Exactly solvable pieces for the mixed-spin (1, 2) Heisenberg model on the pendant-spin sodalite net, J = (1, 1)

Spins 1 (A sites) and 2 (B sites) sit on the infinite sodalite net with one extra site hanging from every site. Its 3D cell has twelve sites (A1 to A6, B1 to B6), and A4(0,0,−1) is A4 shifted by (0,0,−1) cells. Each cell's 18 bonds form two symmetry classes:
class 1, J₁ = 1: A1–A2, A1–A3, A1–A4(0,0,−1), A1–A6(0,1,0), A2–A3(−1,0,0), A2–A4, A2–A5(0,1,0), A3–A5(0,0,−1), A3–A6, A4–A5, A4–A6(−1,0,0), A5–A6 (making a connected net)
class 2, J₂ = 1: A1–B1, A2–B2, A3–B4, A4–B3, A5–B5, A6–B6 (to the pendant sites, making dimers)
H = Σ J Sᵢ·Sⱼ counts each bond once, with ħ = 1. Bound the ground-state energy per site, e.

Decimal bounds are rounded outwards (lower ones down, upper ones up). Gaps and percentages come from the printed numbers.

Let cₖ be the mean of ⟨S·S⟩ over class k. The classes have 1 and 1/2 bonds per site, so e = c₁ + (1/2)c₂. An operator inequality on a small piece, averaged over its symmetry copies, constrains c₁ and c₂ in any state. Minimizing e under such constraints gives a lower bound. A piece's sites are numbered as listed, and a sum of spins shares its letter with its quantum number.

Single bonds allow −2 ≤ c₁ ≤ 1 for spins 1 and 1 and −3 ≤ c₂ ≤ 2 for spins 1 and 2, so e ≥ −7/2, with the optimum c = (−2, −3).

Stars.
(a) On the three-arm star {A1, A2, A3, B1}, K = S₂+S₃+S₄ and T = S₁+K give S₁·K = (1/2)T(T+1) − (1/2)K(K+1) − 1, with minimum −5 at (K, T) = (4, 3) (next −4 at (3, 2), then −3 at (2, 1)). Its bonds 1–2, 1–3 (class 1) and 1–4 (class 2) give 2c₁ + c₂ ≥ −5, which the last optimum's −7 violates.
By (a), e = (1/2)(2c₁ + c₂) ≥ −5/2, now at c = (−1, −3).

Complete multipartite pieces.
(b) On the square {A1, A5(0,1,0), A2, A6(0,1,0)} (opposite corners first), K = S₁+S₂, L = S₃+S₄ and T = K+L give K·L = (1/2)T(T+1) − (1/2)L(L+1) − (1/2)K(K+1), with minimum −6 at (K, L, T) = (2, 2, 0) (next −5 at (2, 2, 1)). Its four bonds of class 1 give 4c₁ ≥ −6, which the last optimum's −4 satisfies.
They gain nothing, as c = (−1, −3) still satisfies the one inequality kept for these pieces.

Trial states give upper bounds.
Put A2, A3, A5, B1, B3 and B6 down and A1, A4, A6, B2, B4 and B5 up, reversing with each step along the first, second or third axis. Then 12 of 12 and 6 of 6 bonds are antiparallel, so c = (−1, −2) and e ≤ −2.
On each antiparallel bond, with i up and j down, now apply exp(−2iθ SˣᵢSʸⱼ), and write s = sin θ, u = cos θ. These gates commute, and a partner of spin S shortens a site's mean spin by u^(2S). Summing 2S over a site's partners gives m = 12 (A1, A2, A3, A4, A5, A6) and 2 (B1, B2, B3, B4, B5, B6). With g = uᵐ⁻¹, a gated bond's ⟨S·S⟩ is multiplied by gᵢgⱼ + s(gᵢ + gⱼ):
  c₁ = −u²² − 2su¹¹
  c₂ = −2u¹² − 2su − 2su¹¹
At s = 0.11, c ≈ (−1.0804, −2.2835) and e ≤ −2.2221.

Each row keeps the pieces above it, except in the last column. Gaps run from the exact fractions above to the −2.2221 of the gated state, relative to its magnitude.
pieces added | inequalities kept for these pieces (the strongest for each left side) | e ≥ | gap | e ≥ from these and single bonds
single bonds | 4 | −3.5000 | 58% | −3.5000
stars | 5 | −2.5000 | 13% | −2.5000
complete multipartite pieces | 1 | −2.5000 | 13% | −3.0000
The last column also rests on:
  for complete multipartite pieces, e = (1/2)c₂ + (1/4)(4c₁) ≥ −3/2 − 3/2 = −3
Of the inequalities kept in all rows together, four aren't printed above, as no bound in the table needs them.

So −2.5000 ≤ e ≤ −2.2221. With e ≤ −2.2221, the inequalities above force −1.500 ≤ c₁ ≤ −0.722; c₂ ≤ −1.444.

Varying J₂ alone also uses:
  4c₁ ≥ −5, from equal weights on the four-arm star {A1, A2, A3, A4(0,0,−1), A6(0,1,0)}
  4c₁ + c₂ ≥ −7, from equal weights on the five-arm star {A1, A2, A3, A4(0,0,−1), A6(0,1,0), B1}
The bound is then a broken line:
J₂ | optimal c | e ≥
0 to 1/2 | (−5/4, −2) | −5/4 − J₂
1/2 to 2 | (−1, −3) | −1 − (3/2)J₂